Valence bonds for a Heisenberg magnet on an open ladder of three rungs

Site i has spin sᵢ and spin vector Sᵢ (ħ = 1). Enclose the lowest level E₀ of total spin 0, for
  (a) H = 2S₁·S₂ + S₁·S₃ + S₂·S₄ + 4S₃·S₄ + S₃·S₅ + S₄·S₆ + 2S₅·S₆, with all spins 1/2
  (b) H = −S₁·S₂ + 2S₁·S₃ + 2S₂·S₄ + 2S₃·S₄ + 2S₃·S₅ + 2S₄·S₆ − S₅·S₆, with all spins 1/2
  (c) H = −S₁·S₂ + 3S₁·S₃ + 3S₂·S₄ + 3S₃·S₄ + 3S₃·S₅ + 3S₄·S₆ − S₅·S₆, with all spins 1/2
  (d) H = S₁·S₂ + 3S₁·S₃ + 2S₂·S₄ + S₃·S₄ + 3S₃·S₅ + 2S₄·S₆ + S₅·S₆, with all spins 1/2

Bounds, including those on percentages, are rounded outwards (lower ones down, upper ones up). Percentages come from the rounded numbers as printed.

(a) Let (i j) be the singlet ↑ᵢ↓ⱼ − ↓ᵢ↑ⱼ. A basis is a = (1 2)(3 4)(5 6), b = (1 6)(2 3)(4 5), c = (1 2)(3 6)(4 5), d = (1 4)(2 3)(5 6), e = (1 6)(2 5)(3 4). The operator Tᵢⱼ = ½ − 2Sᵢ·Sⱼ is 1 minus the swap, and crossed bonds reduce by (1 3)(2 4) = (1 2)(3 4) + (1 4)(2 3). It turns a, b, c, d, e into
  T₁₂: 2a, −c, 2c, −a, −a
  T₁₃: a + d, b + c, b + c, a + d, −a − b − c − d
  T₂₄: a + d, b + e, −a − b − d − e, a + d, b + e
  T₃₄: 2a, −e, −a, −a, 2e
  T₃₅: a + c, b + e, a + c, −a − b − c − e, b + e
  T₄₆: a + c, b + d, a + c, b + d, −a − b − c − d
  T₅₆: 2a, −d, −a, 2d, −a
Here H = 3 + K/2 with K = −2T₁₂ − T₁₃ − T₂₄ − 4T₃₄ − T₃₅ − T₄₆ − 2T₅₆, and
  Ka = −20a − 2c − 2d
  Kb = −4b + c + d + 2e
  Kc = 5a − 7c + d + e
  Kd = 5a + c − 7d + e
  Ke = 6a + 2c + 2d − 10e

The characteristic polynomial is x⁵ + 48x⁴ + 860x³ + 7248x² + 28800x + 43008 = (x + 4)(x + 8)(x³ + 36x² + 396x + 1344). At x = −18.58 − u, x³ + 36x² + 396x + 1344 is −(u³ + 19.74u² + 93.8892u + 0.0103…), which has no zero for u ≥ 0, and at x = −18.57 it has the other sign, about 0.93. The factor x + 8 vanishes at −8 and x + 4 vanishes at −4. So the lowest root lies between −18.58 and −18.57. Hence −6.29 ≤ E₀ ≤ −6.285. The best single pairing, (1 2)(3 4)(5 6), has −6, so resonance supplies between 4.5% and 4.7% of E₀.

(b) Here H = 2 + K/2 with K = T₁₂ − 2T₁₃ − 2T₂₄ − 2T₃₄ − 2T₃₅ − 2T₄₆ + T₅₆, and
  Ka = −8a − 4c − 4d
  Kb = −8b − 3c − 3d − 2e
  Kc = −a − 4c + 2d + 2e
  Kd = −a + 2c − 4d + 2e
  Ke = 2a + 4c + 4d − 8e

The characteristic polynomial is x⁵ + 32x⁴ + 372x³ + 1840x² + 3008x − 1536 = (x + 6)(x + 8)(x³ + 18x² + 72x − 32). At x = −11.5 − u, x³ + 18x² + 72x − 32 is −(u³ + 16.5u² + 54.75u + 0.375), and at x = −11.49 it is about 0.17. The factor x + 8 vanishes at −8 and x + 6 vanishes at −6. So the lowest root lies between −11.5 and −11.49. Hence −3.75 ≤ E₀ ≤ −3.745. The best single pairing, (1 6)(2 4)(3 5), has −3, so resonance supplies between 19% and 20% of E₀.

(c) Here H = 13/4 + K/2 with K = T₁₂ − 3T₁₃ − 3T₂₄ − 3T₃₄ − 3T₃₅ − 3T₄₆ + T₅₆, and
  Ka = −14a − 6c − 6d
  Kb = −12b − 4c − 4d − 3e
  Kc = −a − 7c + 3d + 3e
  Kd = −a + 3c − 7d + 3e
  Ke = 4a + 6c + 6d − 12e

The characteristic polynomial is x⁵ + 52x⁴ + 1004x³ + 8696x² + 30576x + 20160 = (x + 10)(x + 12)(x³ + 30x² + 224x + 168). At x = −18.2 − u, x³ + 30x² + 224x + 168 is −(u³ + 24.6u² + 125.72u + 0.168), and at x = −18.19 it is about 1.09. The factor x + 12 vanishes at −12 and x + 10 vanishes at −10. So the lowest root lies between −18.2 and −18.19. Hence −5.85 ≤ E₀ ≤ −5.845. The best single pairing, (1 6)(2 4)(3 5), has −9/2, so resonance supplies between 23% and 24% of E₀.

(d) Here H = 13/4 + K/2 with K = −T₁₂ − 3T₁₃ − 2T₂₄ − T₃₄ − 3T₃₅ − 2T₄₆ − T₅₆, and
  Ka = −16a − 5c − 5d
  Kb = −10b − 2c − d − 4e
  Kc = −a − b − 10c + 2d + 2e
  Kd = b + 3c − 9d + 3e
  Ke = 7a + 5c + 5d − 7e

The characteristic polynomial is x⁵ + 52x⁴ + 1022x³ + 9440x² + 40445x + 62356 = (x² + 22x + 119)(x³ + 30x² + 243x + 524). At x = −18.27 − u, x³ + 30x² + 243x + 524 is −(u³ + 24.81u² + 148.1787u + 0.219…), and at x = −18.26 it is about 1.26. The factor x² + 22x + 119 first vanishes at −11 − √2 ≈ −12.41. So the lowest root lies between −18.27 and −18.26. Hence −5.885 ≤ E₀ ≤ −5.88. The best single pairing, (1 2)(3 5)(4 6), has −9/2, so resonance supplies between 23% and 24% of E₀.